The best order of 6 unequal inverse-square repellers on a ring

6 classical particles move on a circle of radius 1: 2 of kind A (charge q = 1), 3 of kind B (charge q = 4) and 1 of kind C (charge q = 9). A pair at chord distance r adds qq′/r². Find the order in the ground state, and enclose its energy E₀.

Bounds, including the cost of other orders, are rounded outwards (lower ones down, upper ones up), and the closest rival's energy down and its slack up. Percentages come from the printed bounds.

Clusters first. Each pair is best off diametrically opposite, which gives AA 1 × 0.25, AB 6 × 1, AC 2 × 2.25, BB 3 × 4, BC 3 × 9. So E₀ ≥ 49.75. The sum of a triple's three such pair energies has the minimum (certified as below) AAB 2.843 (×3), AAC 5.693 (×1), ABB 7.464 (×6), ABC 14.605 (×6), BBB 16.000 (×1), BBC 28.718 (×3). Each pair lies in 4 triples, and dividing the total by 4 gives E₀ ≥ 62.19. The 15 clusters of 4, divided by 6, give 74.37. The 6 clusters of 5, divided by 4, give 86.53.

In a fixed cyclic order a pair's angle θ stays between 0 and 2π, and with r = 2 sin(θ/2) its energy has a second derivative of at least (1/8)qq′. Under shifts δ with Σqδ = 0, the pairs' Taylor terms ½ × (1/8)qq′(δ − δ′)² add up to (23/16)Σqδ², as Σq = 23. So trial angles with net torques G (per radian) bound their whole order by E ≥ E_trial − Σ (4/23)G²/q. Take ABBBAC at 0, 49, 117, 184, 233, 297 degrees. For each later particle, a row gives the distance, the pair energy and the torque on that particle, each calculated from the angles.
A₁ | 0.829, 5.815, 12.76 | 1.705, 1.376, 0.843 | 1.999, 1.001, −0.035 | 1.79, 0.312, −0.156 | 1.045, 8.242, −13.449
B₂ | 1.118, 12.792, 18.965 | 1.848, 4.686, 1.941 | 1.999, 1.001, −0.035 | 1.658, 13.095, −8.832
B₃ | 1.104, 13.13, 19.838 | 1.696, 1.39, 0.869 | 2, 9, 0
B₄ | 0.829, 5.815, 12.76 | 1.668, 12.943, 8.567
A₅ | 1.06, 8.012, 12.823
particle | G | slack
A₁ | 0.037 | 0.00024
B₂ | 0.721 | 0.023
B₃ | −0.899 | 0.035
B₄ | 0.417 | 0.0076
A₅ | 0.615 | 0.066
C₆ | −0.891 | 0.015
The rows' pair energies sum to 16.746 + 31.574 + 23.52 + 18.758 + 8.012. The minimum for ABBBAC is therefore in [98.46, 98.62].

trial for ABBBAC | lower | upper | gap/E₀
equal spacing | 53 | 102 | 50%
equilibrium rounded to 5° | 95.1 | 98.9 | 3.9%
equilibrium rounded to 1° | 98.46 | 98.62 | 0.16%
equilibrium rounded to 0.1° | 98.6018571 | 98.6018628 | 5.8×10⁻⁶%
Measured from the final upper bound, the cluster bounds leave 50%, 37%, 25% and 12%.

The closest rival, ABBABC, taken at 0, 49, 116, 163, 211, 297, has the torques 0.081, 0.181, −0.422, 0.722, −0.08, −0.483, so it can't go below its energy less its slack, 99.225 − 0.106 = 99.119. Certifying all 6 orders (up to rotation and reflection) at their equilibria, in interval arithmetic, took under 0.01 s.
rank | order | spacings, each to the nearest degree | E, at least
1 | ABBBAC | 49, 67, 67, 49, 63, 63 | 98.6018625
2 | ABBABC | 49, 67, 47, 48, 86, 63 | 99.221
3 | ABABBC | 49, 47, 47, 68, 86, 63 | 99.301
4 | AABBBC | 32, 46, 67, 68, 86, 61 | 99.69
5 | ABABCB | 47, 47, 47, 86, 86, 47 | 99.89
6 | AABBCB | 31, 46, 67, 86, 85, 46 | 100.65
The first equilibrium's energy is at most 98.6018626. So 98.6018625 ≤ E₀ ≤ 98.6018626, and the ground state is ABBBAC. Any inequivalent order costs at least 0.61 more, about 0.62% of E₀.